Closed walks for free fermions on an infinite three-leg ladder

Each site has one fermion mode, and the number of particles is free. H is the sum of h over all shifts of the site numbers by multiples of 3. Enclose the ground-state energy per cell, e₀, for
  (a) h = (−c₁†c₂ − c₁†c₄ − c₂†c₃ − c₂†c₅ − c₃†c₆ + h.c.)
  (b) h = (−c₁†c₂ − c₁†c₄ − c₂†c₃ + c₂†c₅ − c₃†c₆ + h.c.) + c₁†c₁ + c₂†c₂ + c₃†c₃
  (c) h = (−c₁†c₂ + c₁†c₄ − c₂†c₃ − c₂†c₅ + c₃†c₆ + h.c.)
  (d) h = (c₁†c₂ + c₁†c₄ + c₂†c₃ − c₂†c₅ + c₃†c₆ + h.c.) + c₁†c₁ − c₂†c₂ + c₃†c₃

Bounds, including intermediate ones, are rounded outwards (lower ones down, upper ones up). Percentages come from the rounded numbers as printed.

(a) Let T be the one-particle matrix, with traces per cell. Filling its negative levels gives e₀ = (tr T − S)/2, with S = tr |T|. S is bounded through the traces of powers of T, which are sums over closed walks. Here tr T = 0. Applied to each site's unit vector, T, T² and T³ give the nonzero amplitudes (with × marking repeats)
  site 1 (and 3, in another order): {−1 ×3}, {1 ×3, 2 ×2, 3}, {−8, −6 ×2, −3 ×4, −1 ×2}
  site 2: {−1 ×4}, {1 ×2, 2 ×4, 4}, {−9 ×2, −8 ×2, −3 ×4, −1 ×2}
Their squared norms add up to tr T² = 2·3 + 4 = 10, tr T⁴ = 2·20 + 34 = 74 and tr T⁶ = 2·174 + 328 = 676. By Hölder's inequality, √((tr T²)³/tr T⁴) ≤ S ≤ √(n tr T²) for n sites. That is √(10³/74) ≤ S ≤ √(3·10), or 3.6760 ≤ S ≤ 5.4773.

By the rows' sums of absolute values, every level has a size x between 0 and 4. Sum over the levels a polynomial that is nonnegative there, and whose only odd power is x:
  (2x − 3)²(4 − x)(x + 7) = −4x⁴ + 139x² − 363x + 252, so S ≤ (−4·74 + 139·10 + 252·3)/363 = 1850/363 ≤ 5.0965
  (x² − 4x + 3)²(x² + 8x + 19) = x⁶ − 23x⁴ + 235x² − 384x + 171, so S ≤ (676 − 23·74 + 235·10 + 171·3)/384 = 1837/384 ≤ 4.7839
  x(2x − 5)²(4 − x)(36x² + 324x + 845) = −144x⁶ + 4504x⁴ − 56325x² + 84500x, so S ≥ (144·676 − 4504·74 + 56325·10)/84500 ≥ 3.8733
Finally, e₀ = −S/2.

Hence −2.3920 ≤ e₀ ≤ −1.9366, a gap of 24% of the upper bound's depth below the spectrum's mean (at 0). A grid of wavevectors gives −2.244 (uncertified).

(b) Here tr T = 3. Applied to each site's unit vector, T, T² and T³ give the nonzero amplitudes
  site 1 (and 3): {−1 ×3, 1}, {−2 ×3, 1 ×3, 4}, {−7 ×3, −1 ×6, 3 ×3, 10}
  site 2: {−1 ×2, 1 ×3}, {−2 ×2, 1 ×2, 2 ×2, 5}, {−7 ×2, −1 ×4, 1 ×2, 3 ×2, 8 ×2, 13}
So tr T² = 2·4 + 5 = 13, tr T⁴ = 2·31 + 43 = 105 and tr T⁶ = 2·280 + 419 = 979. By Hölder's inequality, √(13³/105) ≤ S ≤ √(3·13), or 4.5742 ≤ S ≤ 6.2450.

Now x ≤ 5:
  (x − 2)²(5 − x)(x + 9) = −x⁴ + 57x² − 196x + 180, so S ≤ (−105 + 57·13 + 180·3)/196 = 6
  (x² − 4x + 3)²(x² + 8x + 19) = x⁶ − 23x⁴ + 235x² − 384x + 171, so S ≤ (979 − 23·105 + 235·13 + 171·3)/384 = 533/96 ≤ 5.5521
  x(x − 3)²(5 − x)(11x² + 121x + 384) = −11x⁶ + 518x⁴ − 9531x² + 17280x, so S ≥ (11·979 − 518·105 + 9531·13)/17280 ≥ 4.6459
Finally, e₀ = (3 − S)/2.

Hence −1.2761 ≤ e₀ ≤ −0.8229, a gap of 20% of the upper bound's depth below the spectrum's mean (at 3/2). A grid of wavevectors gives −1.185.

(c) Here tr T = 0. Applied to each site's unit vector, T, T² and T³ give the nonzero amplitudes
  site 1 (and 3): {−1, 1 ×2}, {1 ×3, 3}, {−4, −1 ×2, 1 ×4, 4 ×2}
  site 2: {−1 ×4}, {1 ×2, 4}, {−5 ×2, −4 ×2, −1 ×6}
So tr T² = 2·3 + 4 = 10, tr T⁴ = 2·12 + 18 = 42 and tr T⁶ = 2·54 + 88 = 196. By Hölder's inequality, √(10³/42) ≤ S ≤ √(3·10), or 4.8795 ≤ S ≤ 5.4773.

Now x ≤ 4:
  (x − 2)²(4 − x)(x + 8) = −x⁴ + 44x² − 144x + 128, so S ≤ (−42 + 44·10 + 128·3)/144 = 391/72 ≤ 5.4306
  (2x² − 7x + 6)²(4x² + 28x + 61) = 16x⁶ − 248x⁴ + 2245x² − 4116x + 2196, so S ≤ (16·196 − 248·42 + 2245·10 + 2196·3)/4116 ≤ 5.2863
  x(x − 2)²(4 − x)(x² + 8x + 18) = −x⁶ + 26x⁴ − 232x² + 288x, so S ≥ (196 − 26·42 + 232·10)/288 = 89/18 ≥ 4.9444
Finally, e₀ = −S/2.

Hence −2.6432 ≤ e₀ ≤ −2.4722, a gap of 6.9% of the upper bound's depth below the spectrum's mean (at 0). A grid of wavevectors gives −2.603.

(d) Here tr T = 1. Applied to each site's unit vector, T, T² and T³ give the nonzero amplitudes
  site 1 (and 3): {1 ×4}, {1 ×3, 2 ×2, 4}, {1 ×7, 2 ×2, 3 ×2, 5, 7 ×2, 8}
  site 2: {−1 ×3, 1 ×2}, {1 ×2, 2 ×2, 5}, {−9, −8 ×2, −3 ×2, −1 ×2, 1 ×4, 2 ×4, 5 ×2}
So tr T² = 2·4 + 5 = 13, tr T⁴ = 2·27 + 35 = 89 and tr T⁶ = 2·220 + 299 = 739. By Hölder's inequality, √(13³/89) ≤ S ≤ √(3·13), or 4.9684 ≤ S ≤ 6.2450.

Now x ≤ 5:
  (x − 2)²(5 − x)(x + 9) = −x⁴ + 57x² − 196x + 180, so S ≤ (−89 + 57·13 + 180·3)/196 = 298/49 ≤ 6.0817
  (x² − 5x + 6)²(x² + 10x + 31) = x⁶ − 32x⁴ + 583x² − 1500x + 1116, so S ≤ (739 − 32·89 + 583·13 + 1116·3)/1500 = 4409/750 ≤ 5.8787
  x(2x − 5)²(5 − x)(8x² + 80x + 225) = −32x⁶ + 1300x⁴ − 18125x² + 28125x, so S ≥ (32·739 − 1300·89 + 18125·13)/28125 ≥ 5.1048
Finally, e₀ = (1 − S)/2.

Hence −2.4394 ≤ e₀ ≤ −2.0524, a gap of 15% of the upper bound's depth below the spectrum's mean (at 1/2). A grid of wavevectors gives −2.349.